¹⁴⁴Sm in the g7/2–d5/2–d3/2–h11/2–s1/2 shell model with a surface delta force

¹⁴⁴Sm is modelled as twelve protons outside an inert ¹³²Sn core, in the finite basis of the orbits 0g7/2, 1d5/2, 1d3/2, 0h11/2 and 2s1/2 at ε = 0, 1, 2.4, 2.8 and 3 MeV. They interact only through the surface delta force −4πA δ(Ω₁₂), with all radial integrals set to 1 and A = 0.12 MeV. Bound the ground-state energy E, the lowest of 1.2×10⁷ levels.

Bounds are rounded outwards (lower ones down, upper ones up). Gaps come from the printed numbers, and each set of other percentages is rounded to sum to 100%, counting any unlisted rest.

Some diagonal elements of the interaction V, in MeV:
g7/2–g7/2, J = 0, 2, 4, 6: −0.48, −0.11, −0.06, −0.03
g7/2–d5/2, J = 1…6: 0, −0.03, 0, −0.06, 0, −0.17
g7/2–d3/2, J = 2…5: −0.25, 0, −0.08, 0
d5/2–d5/2, J = 0, 2, 4: −0.36, −0.08, −0.03
d5/2–d3/2, J = 1…4: 0, −0.04, 0, −0.14
d3/2–d3/2, J = 0, 2: −0.24, −0.05
Between J = 0 pairs in g7/2, d5/2, d3/2, h11/2, s1/2, V ≈ [−0.48, −0.42, −0.34, −0.59, −0.24; −0.42, −0.36, −0.29, −0.51, −0.21; −0.34, −0.29, −0.24, −0.42, −0.17; −0.59, −0.51, −0.42, −0.72, −0.29; −0.24, −0.21, −0.17, −0.29, −0.12].

Average over all determinants of (g7/2)⁸ (d5/2)⁴. Pair counts times means of the unrounded V are 28·(−0.0686) for g7/2–g7/2, 32·(−0.0600) for g7/2–d5/2 and 6·(−0.0720) for d5/2–d5/2. With Σε = 4, this centroid gives E ≤ −0.27.

H is the sum over 66 pairs of V + (ε₁ + ε₂)/11, whose lowest eigenvalues are at least −1.633 (J = 0⁺), −0.705 (J = 2⁺), −0.345 (J = 4⁺) and −0.144 (J = 6⁺). So E ≥ 66·(−1.633) ≥ −107.78. By Yang's bound one pair state holds at most 12·22/(2·32) = 33/8 pairs, so filling the multiplets gives E ≥ (33/8)·(−1.633) + (165/8)·(−0.705) + (297/8)·(−0.345) + (33/8)·(−0.144) ≥ −34.68.

Minimizing ⟨H⟩ over two-body density matrices that obey necessary conditions gives a lower bound. Coupled to good angular momentum, the matrix has 160 entries. D, Q and G require ⟨O†O⟩ ≥ 0 for O = aa, a†a† and a†a, and T1 and T2 require ⟨O†O + OO†⟩ ≥ 0 for a†a†a† and a†a†a, in blocks labelled by the rank and parity of O. Where a row's optimum clearly violates a block not yet imposed, one is named.
conditions | blocks, largest size | E ≥ | gap | violated eigenvalue | time
D | 17, 9 | −107.72 | 13004% | G(1⁺): −5.1 | 30 ms
DQ | 34, 9 | −107.71 | 13002% | G(1⁺): −5.0 | 90 ms
DG | 37, 14 | −1.50 | 50% | Q(0⁺): −0.097 | 0.2 s
DQG | 54, 14 | −1.45 | 44% | T2(1/2⁺): −0.024 | 0.2 s
+T1 | 81, 37 | −1.41 | 39% | T2(5/2⁺): −0.017 | 2 s
+T2 | 112, 118 | −1.25 | 20% | – | 23 s
From above, Hartree–Fock (0.2 s) gives −0.38 and seniority 0 (91 states, 70 ms) gives −1.09. So −1.25 ≤ E ≤ −1.09 MeV, with the lower bound from the +T2 row, whose own certificate isn't printed. Gaps to that upper bound are shares of 0.82 MeV, the trial state's gain below the centroid, and include that state's own error.

In the trial state, the DQG certificate's squares make up its gap of 0.36 MeV (G 49%, D 43%, Q 8%). Of its 20 G blocks, these matter most. Listed, from unrounded values, are the lowest eigenvalue at the DQ optimum, the MeV lost if the block is dropped, its squares' value in the trial state, and the main transitions in its leading square.
block | eigenvalue | loss | value | transitions
(1⁺) | −5.00 | 0.73 | 0.005 | 79% h11/2→h11/2, 8% d5/2→d5/2, 7% g7/2→g7/2
(3⁺) | −5.00 | 0.43 | 0.01 | 63% h11/2→h11/2, 10% d5/2→d5/2, 9% g7/2→g7/2
(2⁻) | −3.87 | 0.13 | 0.04 | 98% h11/2→g7/2
(3⁻) | −3.87 | 0.090 | 0.04 | 58% h11/2→d5/2, 38% h11/2→g7/2
(2⁺) | −4.58 | 0.076 | 0.04 | 32% d3/2→g7/2, 19% d3/2→d5/2, 18% s1/2→d5/2
(5⁺) | −5.00 | 0.040 | 0.003 | 79% h11/2→h11/2, 11% d5/2→g7/2, 6% d5/2→d5/2
(4⁺) | −4.58 | 0.032 | 0.02 | 30% d3/2→d5/2, 25% s1/2→g7/2, 19% d3/2→g7/2
(4⁻) | −3.87 | 0.023 | 0.01 | 34% h11/2→d3/2, 26% d3/2→h11/2, 22% h11/2→d5/2

The orbits' occupations (uncertified), and the number of pairs in the fullest J = 0 state, with I the total spin:
optimum | g7/2 | d5/2 | d3/2 | h11/2 | s1/2 | pairs | ⟨I²⟩
DQ | 4.00 | 2.52 | 1.29 | 3.61 | 0.58 | 66.00 | −2193.6
DQG | 7.73 | 3.85 | 0.12 | 0.26 | 0.04 | 1.57 | 0.1
+T1 | 7.71 | 3.86 | 0.13 | 0.26 | 0.04 | 1.61 | 0.1
+T2 | 7.74 | 3.90 | 0.11 | 0.22 | 0.03 | 1.60 | 0.6
Hartree–Fock | 7.99 | 4.00 | 0.01 | 0 | 0.003 | 1.00 | 5.1
seniority 0 | 7.75 | 3.92 | 0.10 | 0.20 | 0.03 | 1.66 | 0

With ⟨H⟩ ≤ −1.09 added, the last rung proves that the lowest state has, on average, 7.30 to 7.96 nucleons in g7/2, 3.46 to 4.33 in d5/2, 0.00 to 0.42 in d3/2, 0.03 to 0.58 in h11/2 and 0.00 to 0.20 in s1/2.